Raising a lower bound with T1 and T2 operators, a few at a time: one C–N π bond and one N–O σ bond of formaldonitrone with its N–O bond stretched to 2.00 Å

Formaldonitrone (CH₃NO, SMILES C=[NH+][O-]), with its N–O bond stretched from 1.24 to 2.00 Å. Bond lengths in Å: C–N 1.29. We keep 4 electrons in 4 localized RHF/def2-SVP orbitals, and freeze the other 20. Filled in the mean field: 1 = σ(N–O), 2 = π(C–N). Empty: 3 = σ*(N–O), 4 = π*(C–N).

Let a_p and b_p remove an up and a down electron from orbital p, and E_pq = a_p†a_q + b_p†b_q. Then H = Σ h_pq E_pq + ½ Σ (pq|rs) (E_pq E_rs − δ_qr E_ps) is defined by these rounded integrals, with h_pq = h_qp and (pq|rs) = (qp|rs) = (rs|pq). Any others are set to zero. That can drop small repulsion integrals, apart from their mean field, which we add to h. With that and the rounding, this H is only a model of the active space. Energies are in millihartree.
h11 = −2208, h22 = −1878, h33 = −1115, h44 = −1509, h13 = −280, h24 = 325
(11|11) = 704, (11|22) = 462, (11|33) = 427, (11|44) = 442, (22|22) = 506, (22|33) = 265, (22|44) = 499, (33|33) = 738, (33|44) = 254, (44|44) = 534
(12|12) = 34, (13|13) = 92, (14|14) = 35, (23|23) = 4, (24|24) = 152, (34|34) = 5
(11|13) = 116, (11|24) = −152, (22|13) = 88, (22|24) = −54, (33|13) = −104, (33|24) = −61, (44|13) = 85, (44|24) = −6
(12|14) = −33, (12|23) = 11, (12|34) = −12, (13|24) = −42, (14|23) = −10, (14|34) = 12, (23|34) = −4

E₀ is the lowest energy of this finite-basis H for 4 electrons with total spin 0. ⟨H⟩ is linear in the moments γ_pq = ⟨E_pq⟩ and Γ(pq|rs) = ⟨E_pq E_rs⟩ − δ_qr γ_ps, the spin-free one- and two-electron reduced density matrices (RDMs). As H is real, we can take the state to be real, with γ_pq = γ_qp and Γ(pq|rs) = Γ(rs|pq) = Γ(qp|sr). Minimizing ⟨H⟩ over all values of the moments that meet a chosen set of necessary conditions is a semidefinite program, and gives a lower bound (the variational 2-RDM method, or bootstrap).

Our operators are the excitations E_pq, the triplet excitations M_pq = √6 b_p†a_q, the singlet pairs S_pq = b_q a_p + b_p a_q, the triplet pairs T_pq = √6 a_q a_p, the hole pairs S† and T†, and c_p = √2 a_p and c†. The square roots only clear fractions. Averaging a state over all directions of its spin leaves γ and Γ unchanged, so we always do so, for trial states too. Then γ and Γ determine the averages of our operators' products, through ⟨a_p†a_q⟩ = γ_pq/2, ⟨a_p†b_r†b_s a_q⟩ = [2Γ(pq|rs) + Γ(ps|rq)]/6 and ⟨a_p†a_r†a_s a_q⟩ = [Γ(pq|rs) − Γ(ps|rq)]/6, and the same with a and b exchanged.

The N-representability conditions that we impose are:
- Sum rules, two for the number of electrons and one for the total spin: Σ γ_pp = 4, Σ_r Γ(pq|rr) = 3γ_pq and Σ_r Γ(pr|rq) = 0.
- The square O†O has ⟨O†O⟩ ≥ 0 for every real combination O of the operators in a chosen basis, so that their moment matrix ⟨A†B⟩ is positive semidefinite. It has a block for each type of operator, and the constant 1 counts as type E. Complete blocks give the P (S, T), Q (S†, T†) and G (E, M) conditions.

For a cubic operator O, the three-body terms cancel in the anticommutator {O†, O} = O†O + OO†, which we take as its square. So ⟨{O†, O}⟩ ≥ 0 is one more condition on the same moments (Erdahl). Cubic operators in the basis get blocks of their own, with entries ⟨{A†, B}⟩. The blocks Ec and Ma hold the products E_pq c_r (spin 1/2) and M_pq a_r (spin 3/2), and if complete they give the T2 condition. Sc and Ta hold S_pq c_r (spin 1/2) and T_pq a_r (spin 3/2), and give T1. Not all are independent, as S_pq c_r + S_qr c_p + S_rp c_q = 0. As in the T2′ condition, block Ec can also take linear operators L′ and L″, through ⟨(O + L′)†(O + L′) + (O + L″)(O + L″)†⟩ ≥ 0. We still write this as ⟨{O†, O}⟩, counting L′ and L″ among O's terms and marking them, as in c1′ and c1″.

This H is small enough to diagonalize, so we do that first. To make a trial state, we take the main kets of the exact lowest state, and optimize and round their amplitudes. This trial state, which we don't normalize, gives an upper bound. In its kets, pq creates the singlet pair a_p†b_q† + a_q†b_p†, and pp creates a_p†b_p†.
ψ = 500|11 22⟩ − 103|11 44⟩ − 35|22 33⟩ − 17|13 22⟩ − 12|22 44⟩ − 11|12 34⟩ + 10|13 24⟩ + 7|11 24⟩ + 7|33 44⟩ + 4|24 33⟩
Its energy is U ≈ −5225.919, and its correlation energy, counted from its first ket, is 44. The orbitals hold 1.98, 1.91, 0.02 and 0.09 electrons. By the gap we mean U minus the lower bound, and by a gain or loss a rise or fall of the lower bound. We also use E₀ to judge our progress and decide when to stop.

We start with every linear and quadratic operator in the basis. The bound is then −5227.452.

At each step we look for single operators or small groups that would rule out the current minimizer, and shortlist them, mainly by cheap estimates that use ψ. We try each candidate by solving again, and keep the one that raises the bound most per operator. Those that we show or work through are picked afterwards: the winner, and a sample that favours large gains and violations. Choices are made before rounding, and ties or very near ties are broken arbitrarily. Gains, losses and computed bounds follow from the rounded gaps, so a very small gain or loss shows as zero. Moments, matrix entries, weights and other diagnostics are each rounded from unrounded values, so they can disagree in the last digits, or show as zero when small. Numbers are computed in floating point unless they are called proved. Proved bounds are rounded outwards, and the windows between them come from the printed numbers, as do percentages. By the minimizer we mean the optimal moments, taken near their analytic centre if they aren't unique.

The dual solution is a certificate: it writes ⟨H⟩ as the bound plus nonnegative terms, such as weighted squares. A term's slack is its value in ψ, so the slacks add up to the gap and show where the bound, or ψ, falls short. In a tight certificate, an operator's square can therefore have a large weight only if the operator nearly annihilates ψ. A certificate's split into squares isn't unique, so squares that we quote in different places can come from different splits.

Step 1. The gap is 1.533. We try 22 candidates, and show 10.
Terms with most slack, taking at most one from each block: the square of E24 − 0.56 E13 − 0.28 E11 + 0.78 + … with weight 190 has 0.42; the square of S33 − 0.38 S13 + 0.09 S44 + 0.07 S11 + … with weight 137 has 0.10.
(a) The minimizer has Γ(22|44) = 0.0051 (0.0077 in ψ) and γ44 = 0.0897 (0.0873 in ψ). For A = S22c4,
⟨{A†, A}⟩ = 8 − 8γ22 − 4γ44 + 4Γ(22|22) + 4Γ(22|44) = −0.0010
So O = A has ⟨{O†, O}⟩ = −0.0010, against 0.0044 in ψ.
Adding S22c4 gains 0.003.
(b) The minimizer has γ44 = 0.0897 (0.0873 in ψ) and Γ(22|44) = 0.0051 (0.0077 in ψ). For A = S44c2 and B = S11c2,
⟨{A†, A}⟩ = 8 − 4γ22 − 8γ44 + 4Γ(22|44) + 4Γ(44|44) = 0.001
⟨{A†, B}⟩ = 4Γ(14|14) = −0.25, ⟨{B†, B}⟩ = 8 − 8γ11 − 4γ22 + 4Γ(11|11) + 4Γ(11|22) = 7.59
So O = A + 0.03B has ⟨{O†, O}⟩ = −0.0072, against 0.00028 in ψ.
Adding S11c2 and S44c2 gains 0.141, though neither helps alone.
(c) The minimizer has γ33 = 0.0202 (0.0171 in ψ) and Γ(14|32) = 0.0022 (−0.0001 in ψ; coefficient −20 in ⟨H⟩, counting every term with this moment). For A = S11c3, B = S14c2 and C = S44c3,
⟨{A†, A}⟩ = 8 − 8γ11 − 4γ33 + 4Γ(11|11) + 4Γ(11|33) = 0.003
⟨{A†, B}⟩ = 2Γ(14|32) = 0.004, ⟨{B†, B}⟩ = 4 − 2γ11 − 2γ22 − 2γ44 + Γ(11|22) + 2Γ(11|44) + 2Γ(14|41) + Γ(22|44) = −0.004
⟨{A†, C}⟩ = 4Γ(14|14) = −0.25, ⟨{B†, C}⟩ = 2Γ(14|23) = 0.01, ⟨{C†, C}⟩ = 8 − 4γ33 − 8γ44 + 4Γ(33|44) + 4Γ(44|44) = 7.60
So O = A − 0.8B + 0.03C has ⟨{O†, O}⟩ = −0.015, against 0.0005 in ψ.
Adding S11c3, S14c2 and S44c3 gains 0.528, and separately they gain 0.000, 0.121 and 0.000.
Gains from other candidates: E14c2 → 0.057; E14c2 and E41c2 → 0.304; M21a2 and M32a4 → 0.132; S14c2 → 0.121; S14c3 → 0.008; S24c3 and S33c1 → 0.112; S33c1 → 0.039.
We keep S11c3, S14c2 and S44c3. To see why S11c3 and S44c3 go together, note that (S11c3)†|22 44⟩ = (S44c3)†|11 22⟩. These kets have amplitudes −12 and 500 in ψ, so they cancel in the adjoint of S11c3 + 0.024 S44c3. Its square averages to 0.000006 in ψ, against 0.0044 for S11c3 alone. The new certificate has S44c3 in the square of S11c3 − 0.46 S14c2 + 0.03 S44c3, with weight 52, and its cross terms with S44c3 supply 12 of the coefficient 35 of Γ(14|14) in ⟨H⟩.

In tables, O combines the new operators, and perhaps some already in the basis, so that its square has a negative average at the minimizer.

Step 2. The gap is 1.005. We try 22 candidates, and show 10.
Terms with most slack: the square of E24 − 0.55 E13 − 0.27 E11 + 0.51 + … with weight 179 has 0.38; the square of S33 − 0.43 S13 − 0.15 S44 − 0.06 S24 + … with weight 137 has 0.08.
The minimizer has Γ(44|44) = 0.0849 (0.0818 in ψ) and Γ(33|44) = 0.012 (0.006 in ψ). For A = M41a4, B = M42a3 and C = M23a4,
⟨{A†, A}⟩ = 3γ44 − Γ(11|44) − 2Γ(14|41) − 3Γ(44|44) = 0.019
⟨{A†, B}⟩ = Γ(12|43) − Γ(13|42) = 0.0738, ⟨{B†, B}⟩ = 3γ44 + Γ(22|33) − 2Γ(22|44) − Γ(23|32) − Γ(24|42) − 2Γ(33|44) − Γ(34|43) = 0.273
⟨{A†, C}⟩ = −2Γ(13|24) − Γ(14|23) = −0.251, ⟨{B†, C}⟩ = 3Γ(24|24) = −1.194, ⟨{C†, C}⟩ = 3γ22 − 2Γ(22|33) − 2Γ(22|44) − Γ(23|32) − Γ(24|42) + Γ(33|44) − Γ(34|43) = 5.69
So O = A − 0.7B − 0.1C has ⟨{O†, O}⟩ = −0.011, against 0.0009 in ψ.
Adding M23a4, M41a4 and M42a3 gains 0.249, though none of them helps alone.
Other candidates:
add | O | ⟨{O†, O}⟩ | in ψ | gain
S12c4, S22c3 | S12c4 − 0.5 S22c3 − 0.08 S44c3 | −0.0075 | 0.0014 | 0.265
S12c4, S22c3, S44c1 | S12c4 − 0.6 S22c3 + 0.1 S44c1 − 0.1 S44c3 | −0.010 | 0.0015 | 0.300
S22c1 | S14c2 + 0.01 S22c1 | −0.00066 | 0.00021 | 0.035
S22c3 | S11c3 + 0.13 S22c3 + 0.055 S44c3 | −0.00056 | 0.00083 | 0.020
S22c3, S24c1 | S24c1 + 0.6 S22c3 + 0.1 S44c3 | −0.0072 | 0.0016 | 0.265
S23c4 | S14c2 − 0.3 S23c4 | −0.00032 | 0.00055 | 0.008
S24c1 | S14c2 + 0.2 S24c1 − 0.01 S44c3 | −0.00043 | 0.00060 | 0.035
S33c1 | S14c2 + 0.5 S33c1 | −0.0012 | 0.00087 | 0.050
S34c2, S44c1 | S14c2 + S34c2 − 0.2 S44c1 | −0.012 | 0.0016 | 0.095
We keep S12c4 and S22c3. Note that (S22c3)†|11 44⟩ = (S44c3)†|11 22⟩. These kets have amplitudes −103 and 500 in ψ, so they cancel in the adjoint of S22c3 + 0.21 S44c3. Its square averages to 0.043 in ψ, against 0.37 for S22c3 alone. The new certificate has S22c3 in the square of S12c4 + 0.83 S14c2 − 0.49 S22c3 − 0.07 S44c3 + …, with weight 62, and its cross terms with S22c3 supply −20 of the coefficient −24 of Γ(12|43) in ⟨H⟩.

Step 3. The gap is 0.740. We try 22 candidates, and show 9.
(a) The minimizer has γ44 = 0.0894 (0.0873 in ψ) and γ24 = 0.0190 (0.0162 in ψ; coefficient 650 in ⟨H⟩). For A = S44c2, B = S22c4 and C = S11c2,
⟨{A†, A}⟩ = 8 − 4γ22 − 8γ44 + 4Γ(22|44) + 4Γ(44|44) = 0.0070
⟨{A†, B}⟩ = 4γ24 − 4Γ(22|24) − 4Γ(24|44) = 0.0052, ⟨{B†, B}⟩ = 8 − 8γ22 − 4γ44 + 4Γ(22|22) + 4Γ(22|44) = 0.0034
⟨{A†, C}⟩ = 4Γ(14|14) = −0.21, ⟨{B†, C}⟩ = −4Γ(12|14) = 0.00, ⟨{C†, C}⟩ = 8 − 8γ11 − 4γ22 + 4Γ(11|11) + 4Γ(11|22) = 7.57
So O = A − 0.8B + 0.03C has ⟨{O†, O}⟩ = −0.0049, against 0.0032 in ψ.
Adding S11c2, S22c4 and S44c2 gains 0.072, though none of them helps alone.
(b) The minimizer has γ13 = −0.063 (−0.057 in ψ; coefficient −560 in ⟨H⟩) and γ33 = 0.0195 (0.0171 in ψ). For A = S11c3, B = S33c1 and C = S22c3,
⟨{A†, A}⟩ = 8 − 8γ11 − 4γ33 + 4Γ(11|11) + 4Γ(11|33) = 0.0059
⟨{A†, B}⟩ = 4γ13 − 4Γ(11|13) − 4Γ(13|33) = −0.0036, ⟨{B†, B}⟩ = 8 − 4γ11 − 8γ33 + 4Γ(11|33) + 4Γ(33|33) = 0.0044
⟨{A†, C}⟩ = 4Γ(12|12) = 0.045, ⟨{B†, C}⟩ = −4Γ(12|32) = 0.005, ⟨{C†, C}⟩ = 8 − 8γ22 − 4γ33 + 4Γ(22|22) + 4Γ(22|33) = 0.37
So O = A + 0.6B − 0.1C has ⟨{O†, O}⟩ = −0.0027, against 0.0021 in ψ.
Adding S33c1 gains 0.107.
(c) The minimizer has γ44 = 0.0894 (0.0873 in ψ) and Γ(14|41) = −0.0869 (−0.0857 in ψ; coefficient 35 in ⟨H⟩). For A = S14c2 and B = S44c1,
⟨{A†, A}⟩ = 4 − 2γ11 − 2γ22 − 2γ44 + Γ(11|22) + 2Γ(11|44) + 2Γ(14|41) + Γ(22|44) = 0.00015
⟨{A†, B}⟩ = 2γ24 + 2Γ(12|41) − 2Γ(24|44) = 0.0102, ⟨{B†, B}⟩ = 8 − 4γ11 − 8γ44 + 4Γ(11|44) + 4Γ(44|44) = 0.37
So O = A − 0.03B has ⟨{O†, O}⟩ = −0.00013, against 0.00029 in ψ.
Adding S44c1 gains 0.035.
Gains from other candidates: M11a3, M31a3 and M43a4 → 0.032; M22a4, M31a4 and M42a4 → 0.043; S22c1 → 0.042; S22c1, S33c1 and S34c2 → 0.214; S23c4 → 0.037; S34c2 and S44c1 → 0.161.
We keep S33c1, which takes three electrons from σ(N–O) and σ*(N–O). Since S33c1 takes an electron from the nearly empty σ*(N–O), and its adjoint puts an electron into the nearly full σ(N–O), both nearly annihilate ψ, and its square averages to only 0.0044 there. The new certificate has S33c1 in the square of S11c3 + 0.73 S14c2 + 0.47 S12c4 + 0.24 S33c1 + …, with weight 65, and its cross terms with S33c1 supply −127 of the coefficient −208 of Γ(13|33) in ⟨H⟩.

Step 4. The gap is 0.633. We try 14 candidates, and show 7.
Slack in each block or other part of the certificate, leaving out any that rounds to zero: E 0.36, M 0.05, S 0.05, S† 0.12, Sc 0.05.
Terms with most slack: the square of E13 − 0.58 E24 + 0.29 E11 − 0.58 + … with weight 186 has 0.30; the square of S12† − 0.34 S14† − 0.06 S34† + … with weight 142 has 0.11.
The minimizer has Γ(22|33) = 0.0306 (0.0282 in ψ). For A = M21a3 and B = M12a3,
⟨{A†, A}⟩ = 3γ22 − 2Γ(11|22) + Γ(11|33) − Γ(12|21) − Γ(13|31) − 2Γ(22|33) − Γ(23|32) = 0.00265
⟨{A†, B}⟩ = −3Γ(12|12) = −0.0305, ⟨{B†, B}⟩ = 3γ11 − 2Γ(11|22) − 2Γ(11|33) − Γ(12|21) − Γ(13|31) + Γ(22|33) − Γ(23|32) = 0.275
So O = A + 0.1B has ⟨{O†, O}⟩ = −0.00070, against 0.00036 in ψ.
Adding M12a3 and M21a3 gains 0.005, though neither helps alone.
Other candidates:
add | O | ⟨{O†, O}⟩ | in ψ | gain
M12a3, M21a3, M41a3 | M21a3 + 0.5 M41a3 + 0.1 M12a3 | −0.0028 | 0.0010 | 0.033
S22c1 | S12c4 − 0.5 S22c3 − 0.07 S44c3 − 0.01 S22c1 | −0.00080 | 0.000066 | 0.033
S23c4 | S23c4 + 0.8 S11c3 − 0.4 S12c4 | −0.0024 | 0.00070 | 0.011
S24c3 | S14c2 − 0.5 S24c3 − 0.3 S22c3 − 0.07 S44c3 | −0.0029 | 0.0048 | 0.068
S34c2 | S14c2 − 0.6 S33c1 + 0.5 S34c2 − 0.2 S22c3 − 0.04 S44c3 | −0.0029 | 0.0034 | 0.055
S44c1 | S12c4 − 0.51 S22c3 − 0.08 S44c3 + 0.06 S44c1 | −0.0011 | 0.00033 | 0.039
We keep S24c3, which takes three electrons from π(C–N), σ*(N–O) and π*(C–N). Since S24c3 takes an electron from the nearly empty σ*(N–O), and its adjoint puts an electron into the nearly full π(C–N), both nearly annihilate ψ, and its square averages to only 0.017 there. The new certificate has S24c3 in the square of S14c2 + 0.75 S12c4 − 0.47 S22c3 − 0.3 S24c3 + …, with weight 37, and its cross terms with S24c3 supply 5.6 of the coefficient 24 of Γ(14|43) in ⟨H⟩.

Step 5. The gap is 0.565. We try 16 candidates, and show 8.
The minimizer has γ44 = 0.0903 (0.0873 in ψ) and Γ(14|41) = −0.0886 (−0.0857 in ψ; coefficient 35 in ⟨H⟩). For A = S14c2, B = S24c3 and C = S22c1,
⟨{A†, A}⟩ = 4 − 2γ11 − 2γ22 − 2γ44 + Γ(11|22) + 2Γ(11|44) + 2Γ(14|41) + Γ(22|44) = 0.0002
⟨{A†, B}⟩ = γ13 + Γ(12|23) − Γ(13|44) − Γ(14|43) = −0.0003, ⟨{B†, B}⟩ = 4 − 2γ22 − 2γ33 − 2γ44 + Γ(22|33) + 2Γ(22|44) + 2Γ(24|42) + Γ(33|44) = 0.018
⟨{A†, C}⟩ = 2γ24 − 2Γ(11|24) − 2Γ(12|41) − 2Γ(22|24) = −0.089, ⟨{B†, C}⟩ = 2Γ(13|24) = 0.23, ⟨{C†, C}⟩ = 8 − 4γ11 − 8γ22 + 4Γ(11|22) + 4Γ(22|22) = 7.57
So O = A − 0.2B + 0.02C has ⟨{O†, O}⟩ = −0.0013, against 0.00050 in ψ.
Adding S22c1 gains 0.118.
Other candidates:
add | O | ⟨{O†, O}⟩ | in ψ | gain
M11a2, M22a4, M42a4 | M11a2 + M42a4 − 0.8 M22a4 | −0.0065 | 0.0033 | 0.050
M11a3, M42a3, M43a4 | M43a4 + 0.9 M11a3 + 0.1 M42a3 | −0.0016 | 0.0016 | 0.024
M12a3, M21a3 | M21a3 + 0.1 M12a3 | −0.00070 | 0.00036 | 0.005
S11c4, S22c4 | S22c4 − 0.1 S11c4 | −0.00093 | 0.00048 | 0.005
S11c4, S22c4, S44c2 | S22c4 − 0.5 S44c2 − 0.1 S11c4 | −0.0037 | 0.0013 | 0.039
S23c4 | S11c3 + S23c4 − 0.3 S12c4 − 0.2 S24c3 | −0.0014 | 0.00066 | 0.022
S44c1 | S14c2 − 0.4 S24c3 − 0.1 S44c1 | −0.0020 | 0.00014 | 0.150
We keep S44c1, which takes three electrons from σ(N–O) and π*(C–N). The new certificate has S44c1 in the square of S24c3 − 0.67 S14c2 + 0.66 S33c1 + 0.15 S44c1 − 0.09 S12c4 + …, with weight 51, and its cross terms with S44c1 supply −18 of the coefficient −66 of Γ(12|41) in ⟨H⟩.

Step 6. The gap is 0.415. We try 13 candidates.
Slack by part: E 0.278, M 0.046, S 0.023, S† 0.052, Sc 0.016.
As a check, we then solve for each operator not yet in block Sc, with these gains: S11c2 → 0.000; S11c4 → 0.000; S12c3 → 0.000; S13c2 → 0.000; S13c4 → 0.000; S14c3 → 0.000; S22c1 → 0.016; S22c4 → 0.000; S23c1 → 0.000; S23c4 → 0.024; S24c1 → 0.000; S33c2 → 0.000; S33c4 → 0.000; S34c1 → 0.000; S34c2 → 0.024; S44c2 → 0.000.
The best of these is also the best of our candidates. We keep S23c4, which takes three electrons from π(C–N), σ*(N–O) and π*(C–N). The new certificate has S23c4 in the square of S23c4 + 0.87 S12c4 − 0.43 S22c3 + 0.24 S14c2 + …, with weight 24, and its cross terms with S23c4 supply 73 of the coefficient 176 of Γ(13|22) in ⟨H⟩.

Step 7. The gap is 0.391. We try 9 candidates, and show 5.
Terms with most slack: the square of E13 − 0.45 E24 + 0.23 E11 − 0.45 + … with weight 198 has 0.24.
Gains from some candidates: M13a4, M31a4, M32a3, M33a4 and M42a4 → 0.023; M22a4, M32a3 and M42a4 → 0.002; S11c2, S13c2, S23c1, S33c2 and S34c1 → 0.034; S11c2, S23c1 and S44c2 → 0.001; S22c1 → 0.006.
A larger group can help where its members can't. So when progress is slow, we may also add many of a block's operators at once, and repeatedly drop those that the certificate needs least. Of the groups along the way that are small enough for one step (never over 14) and keep over 15% of the gain that the pruning starts with, we take the one that gains most per operator. Blocks that are hardly violated or lack fewer than four operators are left out. A dash means that the operators added gain too little to be worth pruning, or that pruning left no such group. In block Ec the pruning starts from only 64 of the missing operators.
block | lowest eigenvalue if complete | missing operators | gain from all | group left by pruning | its gain | per operator
Ec | −0.0035 | 72 | 0.369 | E11c2, E11c4, E13c2, E13c4, E24c4, E31c2, E31c4, E32c1, E41c1, E42c2, E42c4, c2′, c4′ | 0.118 | 0.0091
Ma | −0.0034 | 24 | 0.093 | M11a4, M12a3, M13a4, M21a3, M31a2, M31a4, M41a3 | 0.081 | 0.012
Sc | −0.0036 | 15 | 0.093 | S11c2, S11c4, S12c3, S13c4, S33c2, S33c4, S34c1, S44c2 | 0.083 | 0.010
We keep M11a4, M12a3, M13a4, M21a3, M31a2, M31a4 and M41a3.

With 16 operators added, the bound is −5226.229 and the gap is 0.310. We stop here, after trying two more steps and undoing them, because they gain little per operator. The first one's best candidate, M42a4, would gain only 0.004. Adding many operators at once and pruning them gives no better small group there. In the second step we also tried adding many operators at once and pruning them. Along the way we also measured E13c3, E14c4, E23c2, E23c4, E24c3, E31c1, E33c1, E33c3, E41c2, E42c3, E44c1, E44c3, c1″ and c3″ together. They would have gained slightly more per operator than that step's best candidate, but we passed them over for gaining too little in all.

Gains from completing one block: Ec → 0.288; Ma → 0.012; Sc → 0.012; Ta → 0.000.
Completing every cubic block would leave a gap of 0.021.

To see which of the first 6 choices still matter, we take each out of the final basis in turn:
operators | gain when added | loss if removed now
S11c3, S14c2, S44c3 | 0.528 | 0.275
S12c4, S22c3 | 0.265 | 0.149
S33c1 | 0.107 | 0.026
S24c3 | 0.068 | 0.086
S44c1 | 0.150 | 0.048
S23c4 | 0.024 | 0.025

The sum-of-squares certificate for the conditions that we chose, rounded to rational numbers and verified in exact arithmetic, proves E₀ ≥ −5226.230. These are some of its main squares:
weight | operator | slack
109 | E13 − 0.77 E24 + 0.31 E11 − 1.04 + … | 0.207
89 | S22† − 0.35 S24† + 0.2 S44† + 0.1 S13† + … | 0.015
75 | M11a4 − 0.23 M12a3 − 0.19 M21a3 − 0.03 M13a4 + … | 0.011
63 | S14c2 + 0.42 S11c3 − 0.37 S24c3 − 0.08 S44c1 + … | 0.002
33 | S23c4 − 0.67 S24c3 − 0.53 S33c1 + 0.51 S12c4 + … | 0.008
13 | S12c4 + 0.55 S33c1 + 0.5 S24c3 + 0.45 S11c3 + … | 0.001
Note that S22†|11 44⟩ = S44†|11 22⟩. These kets have amplitudes −103 and 500 in ψ, so they cancel in S22† + 0.21 S44†. Its square averages to 0.0004 in ψ, against 0.16 for S22† alone.

With the trial state, we have proved −5226.230 ≤ E₀ ≤ −5225.918, a window of 0.312, or 0.71% of ψ's correlation energy. Our earlier diagonalization gave E₀ ≈ −5225.939, so the lower bound is off by 0.291 and the upper by 0.021.